Quantum Max Cut on a polyhedron of 8 triangles and 6 quadrilaterals, with weights

On 12 qubits, hᵢⱼ = (1 − SWAPᵢⱼ)/2 projects on a singlet. Bound the top eigenvalue λ of Σ w hᵢⱼ over the 24 edges:
w = 3 on 1–2, 3–10, 3–11, 4–5, 6–7, 6–9, 7–9, 8–12, 10–11
w = 2 on 1–6, 1–9, 2–3, 2–10, 3–4, 3–6, 4–11, 5–6, 5–7, 7–8, 7–11, 8–9, 9–10, 10–12, 11–12

Bounds are rounded outwards (lower ones down, upper ones up). Percentages come from the printed bounds, and the share of λ that the matching achieves is rounded down.

Any state's score bounds λ from below. A maximum cut, {1,3,5,9,11,12} | {2,4,6,7,8,10}, misses 1–9, 2–10, 3–11, 6–7, 7–8, 11–12, and scores 43/2 as a product state. Singlets on the matching 1–2, 3–11, 4–5, 6–7, 8–12, 9–10 leave 1/4 on the other edges, and score 17 + 40/4 = 27.

From above, a star of d edges has Σh ≤ (d+1)/2, so the positive parts of 2⟨h⟩ − 1 form a fractional matching. Its dual, yᵢ + yⱼ ≥ w with y = 5/2 on {1,5,8}, 3/2 on {3,6,7,9,10,11} and 1/2 on {2,4,12}, gives λ ≤ (57 + 18)/2 = 37.5.

Squares of Hermitian operators are nonnegative, and expand by h² = h and {hᵢⱼ, hᵢₖ} = (hᵢⱼ + hᵢₖ − hⱼₖ)/2. Images are under the 12 symmetries generated by (3 10)(4 12)(5 8)(6 9), (1 2)(3 6)(4 5)(7 11)(8 12)(9 10) and (1 4)(2 5)(3 6)(7 10)(8 12)(9 11).
  (9 − 6h₁,₂ − 4(h₁,₆ + h₁,₉))² = 81 − 48h₁,₂ − 36(h₁,₆ + h₁,₉) − 12(h₂,₆ + h₂,₉) − 8h₆,₉, weight 10, 6 images
  (7 − 2(h₁,₆ + h₅,₆) − 3(h₃,₆ + h₆,₇ + h₆,₉))² = 49 − 13(h₁,₆ + h₅,₆) − 18(h₃,₆ + h₆,₇ + h₆,₉) − 3(h₁,₃ + h₁,₇ + h₁,₉ + h₃,₅ + h₅,₇ + h₅,₉) − 2h₁,₅ − 4.5(h₃,₇ + h₃,₉ + h₇,₉), weight 18, 6 images
  (3 − 2(h₃,₁₀ + h₃,₁₁ + h₁₀,₁₁))² = 9 − 6(h₃,₁₀ + h₃,₁₁ + h₁₀,₁₁), weight 27, 2 images
The weighted sum is ≥ 0, with constant 6×10×81 + 6×18×49 + 2×27×9 = 10638. Dropping non-edges, each coefficient of −h should reach 324w:
  1–2, 4–5, 8–12: 2×10×48 = 960, short by 12 each
  12 edges like 1–6: 10×36 + 18×13 + 18×3 = 648
  3–6, 7–11, 9–10: 2×18×18 = 648
  3–10, 3–11, 6–7, 6–9, 7–9, 10–11: 10×8 + 2×18×18 + 18×4.5 + 27×6 = 971, short by 1 each
Since h ≤ 1, λ ≤ (10638 + 42)/324 < 32.9630.

Diagonalization certifies 30.5586 ≤ λ ≤ 30.5587. Measured from the lower end, the stars are 23% off and these squares 7.9%. At level k of a hierarchy, a semidefinite program finds the best sum of squares of degree-k polynomials in Paulis or swaps:
  Pauli level 1 (10 moments): λ ≤ 41.2501, 35% off
  swap level 1 (160 moments): λ ≤ 31.0600, 1.6% off
  Pauli level 2 (160 moments, 0.1 s): λ ≤ 30.7942, 0.77% off
  swap level 1 plus products of two edges (976 moments, 3 s): λ ≤ 30.5587, <0.001% off

Uncertified ⟨h⟩ at swap level 1 (in brackets, the top eigenstate), for one edge of each symmetry class: 0.87 (0.89) on 1–2, 0.44 (0.42) on 1–6, 0.68 (0.73) on 3–6, 0.48 (0.45) on 3–10.

Total spin 6 scores 0. For each lower total spin S, the top eigenvalue, and its bound from swap level 1 with ⟨hS²⟩ = S(S+1)⟨h⟩ imposed:
  S = 5, irrep [11,1], dimension 12 − 1 = 11: x/2 ≈ 8.766, where x² − 27x + 166 = 0; bound 9.073
  S = 4, irrep [10,2], dimension 66 − 12 = 54: 15.987; bound 16.724
  S = 3, irrep [9,3], dimension 220 − 66 = 154: 21.283; bound 22.582
  S = 2, irrep [8,4], dimension 495 − 220 = 275: 25.101; bound 26.854
  S = 1, irrep [7,5], dimension 792 − 495 = 297: 28.354; bound 29.664
  S = 0, irrep [6,6], dimension 924 − 792 = 132: 30.559; bound 31.060
Only S = 0 has a bound reaching λ.

By the printed squares alone, the matching achieves 27/32.9630 ≥ 81.9% of λ.